Concavity between exact solutions for a cosine potential between two walls

(a) A particle on 0 < θ < π, with ψ = 0 at both ends, has H = −d²/dθ² + V with V = −9/8 − (27/4) cos θ − (9/8) cos 2θ (ħ²/2m = 1). E₀ is its lowest energy. Enclose E₀ using nearby potentials whose lowest states are known in closed form.
(b) As in (a), with V = −2 − 9 cos θ − 2 cos 2θ.
(c) As in (a), with V = −9/2 − (27/2) cos θ − (9/2) cos 2θ.

Bounds, including those on roots, are rounded outwards (lower ones down, upper ones up). Gaps and percentages come from the rounded numbers as printed.

(a) Writing ψ = f(θ) sin θ turns H into −∇² + V on f, where ∇²f = f″ + 2f′ cot θ, with weight sin²θ, and V gains the constant 1. With c = cos θ ∈ [−1, 1] and the constant 1 included, V = −9c²/4 − 27c/4 + 1.

Let λ be the coefficient of c in V, here −27/4. The lowest level E(λ) is a minimum of linear functions, so it is concave. With φ = e^(3c/2),
  Hφ = [(λ + 9/2)c − 5/4]φ
  H(cφ) = [(λ + 15/2)c² + 7c/4 − 3]φ
  H(c²φ) = [(λ + 21/2)c³ + 27c²/4 − 6c − 2]φ
At λ = −3N − 9/2, H keeps polynomials of degree N in c, times φ. The N + 1 eigenfunctions so found have at most N nodes in 0 < θ < π, so they are the lowest.

N = 0, λ = −9/2: E = −5/4.

N = 1, λ = −15/2: the matrix [[−5/4, −3], [−3, 7/4]] has the characteristic polynomial E² − E/2 − 179/16, with lowest root 1/4 − 3√5/2, between −3.1042 and −3.1041.

N = 2, λ = −21/2: the matrix [[−5/4, −3, −2], [−6, 7/4, −6], [0, −3, 27/4]] has the characteristic polynomial E³ − 29E²/4 − 557E/16 + 9585/64, with lowest root between −5.1515 and −5.1514.

The chord from N = 0 to 1 lies under the curve, so E₀ ≥ (1/4)(−1.25) + (3/4)(−3.1042) ≥ −2.6407. The chord from N = 2 to 1, continued, lies over it: E₀ ≤ (5/4)(−3.1041) − (1/4)(−5.1515) ≤ −2.5922.

A rough trial state does no better. Take f = 1 + 3c + 3c², so that f′ = (−6c − 3) sin θ. Averaging over the normalized measure, ⟨cⁿ⁺²⟩/⟨cⁿ⟩ = (n + 1)/(n + 4) and odd moments vanish, so ⟨c²⟩ = 1/4, ⟨c⁴⟩ = 1/8 and ⟨c⁶⟩ = 5/64. Then
  norm = ⟨9c⁴ + 18c³ + 15c² + 6c + 1⟩ = 9/8 + 15/4 + 1 = 47/8
  kinetic = ⟨−36c⁴ − 36c³ + 27c² + 36c + 9⟩ = −9/2 + 27/4 + 9 = 45/4
  potential = ⟨−81c⁶/4 − 405c⁵/4 − 585c⁴/4 − 387c³/4 − 111c²/4 − 3c/4 + 1⟩ = −405/256 − 585/32 − 111/16 + 1 = −6605/256
and E₀ ≤ (45/4 − 6605/256)/(47/8) = −3725/1504 < −2.4767.

So −2.6407 ≤ E₀ ≤ −2.5922, a gap of 0.76% of the zero-point energy (6.38). Numerically (uncertified) E₀ ≈ −2.61755. On the same scale the lower bound misses it by 0.36%, and the upper bounds −2.5922 and −2.4767 by 0.40% and 2.2%.

(b) With c = cos θ ∈ [−1, 1] and the constant 1 included, V = −4c² − 9c + 1.

Let λ be the coefficient of c in V, here −9. With φ = e^(2c),
  Hφ = [(λ + 6)c − 3]φ
  H(cφ) = [(λ + 10)c² − 4]φ
  H(c²φ) = [(λ + 14)c³ + 5c² − 8c − 2]φ
At λ = −4N − 6, H keeps polynomials of degree N in c, times φ.

N = 0, λ = −6: E = −3.

N = 1, λ = −10: the matrix [[−3, −4], [−4, 0]] has the characteristic polynomial E² + 3E − 16, with lowest root −3/2 − √73/2, between −5.7721 and −5.772.

N = 2, λ = −14: the matrix [[−3, −4, −2], [−8, 0, −8], [0, −4, 5]] has the characteristic polynomial E³ − 2E² − 79E + 128, with lowest root between −8.7295 and −8.7294.

The chord from N = 0 to 1 lies under the curve, so E₀ ≥ (1/4)(−3) + (3/4)(−5.7721) ≥ −5.0791. The chord from N = 2 to 1, continued, lies over it: E₀ ≤ (5/4)(−5.772) − (1/4)(−8.7295) ≤ −5.0326.

A rough trial state does no better. Take f = 1 + 4c + 4c², so that f′ = (−8c − 4) sin θ. Averaging over the normalized measure, ⟨cⁿ⁺²⟩/⟨cⁿ⟩ = (n + 1)/(n + 4) and odd moments vanish, so ⟨c²⟩ = 1/4, ⟨c⁴⟩ = 1/8 and ⟨c⁶⟩ = 5/64. Then
  norm = ⟨16c⁴ + 32c³ + 24c² + 8c + 1⟩ = 2 + 6 + 1 = 9
  kinetic = ⟨−64c⁴ − 64c³ + 48c² + 64c + 16⟩ = −8 + 12 + 16 = 20
  potential = ⟨−64c⁶ − 272c⁵ − 368c⁴ − 216c³ − 52c² − c + 1⟩ = −5 − 46 − 13 + 1 = −63
and E₀ ≤ (20 − 63)/9 = −43/9 < −4.7777.

So −5.0791 ≤ E₀ ≤ −5.0326, a gap of 0.59% of the zero-point energy (7.94). Numerically (uncertified) E₀ ≈ −5.05730. On the same scale the lower bound misses it by 0.27%, and the upper bounds −5.0326 and −4.7777 by 0.31% and 3.5%.

(c) With c = cos θ ∈ [−1, 1] and the constant 1 included, V = −9c² − 27c/2 + 1.

Let λ be the coefficient of c in V, here −27/2. With φ = e^(3c),
  Hφ = [(λ + 9)c − 8]φ
  H(cφ) = [(λ + 15)c² − 5c − 6]φ
  H(c²φ) = [(λ + 21)c³ − 12c − 2]φ
At λ = −6N − 9, H keeps polynomials of degree N in c, times φ.

N = 0, λ = −9: E = −8.

N = 1, λ = −15: the matrix [[−8, −6], [−6, −5]] has the characteristic polynomial E² + 13E + 4, with lowest root −13/2 − 3√17/2, between −12.6847 and −12.6846.

N = 2, λ = −21: the matrix [[−8, −6, −2], [−12, −5, −12], [0, −6, 0]] has the characteristic polynomial E³ + 13E² − 104E − 432, with lowest root between −17.5274 and −17.5273.

The chord from N = 0 to 1 lies under the curve, so E₀ ≥ (1/4)(−8) + (3/4)(−12.6847) ≥ −11.5136. The chord from N = 2 to 1, continued, lies over it: E₀ ≤ (5/4)(−12.6846) − (1/4)(−17.5274) ≤ −11.4739.

A rough trial state does no better. Take f = 1 + 7c + 8c², so that f′ = (−16c − 7) sin θ. Averaging over the normalized measure, ⟨cⁿ⁺²⟩/⟨cⁿ⟩ = (n + 1)/(n + 4) and odd moments vanish, so ⟨c²⟩ = 1/4, ⟨c⁴⟩ = 1/8 and ⟨c⁶⟩ = 5/64. Then
  norm = ⟨64c⁴ + 112c³ + 65c² + 14c + 1⟩ = 8 + 65/4 + 1 = 101/4
  kinetic = ⟨−256c⁴ − 224c³ + 207c² + 224c + 49⟩ = −32 + 207/4 + 49 = 275/4
  potential = ⟨−576c⁶ − 1872c⁵ − 2033c⁴ − 1783c³/2 − 133c² + c/2 + 1⟩ = −45 − 2033/8 − 133/4 + 1 = −2651/8
and E₀ ≤ (275/4 − 2651/8)/(101/4) = −2101/202 < −10.4009.

So −11.5136 ≤ E₀ ≤ −11.4739, a gap of 0.36% of the zero-point energy (11.0). Numerically (uncertified) E₀ ≈ −11.49584. On the same scale the lower bound misses it by 0.16%, and the upper bounds −11.4739 and −10.4009 by 0.20% and 10%.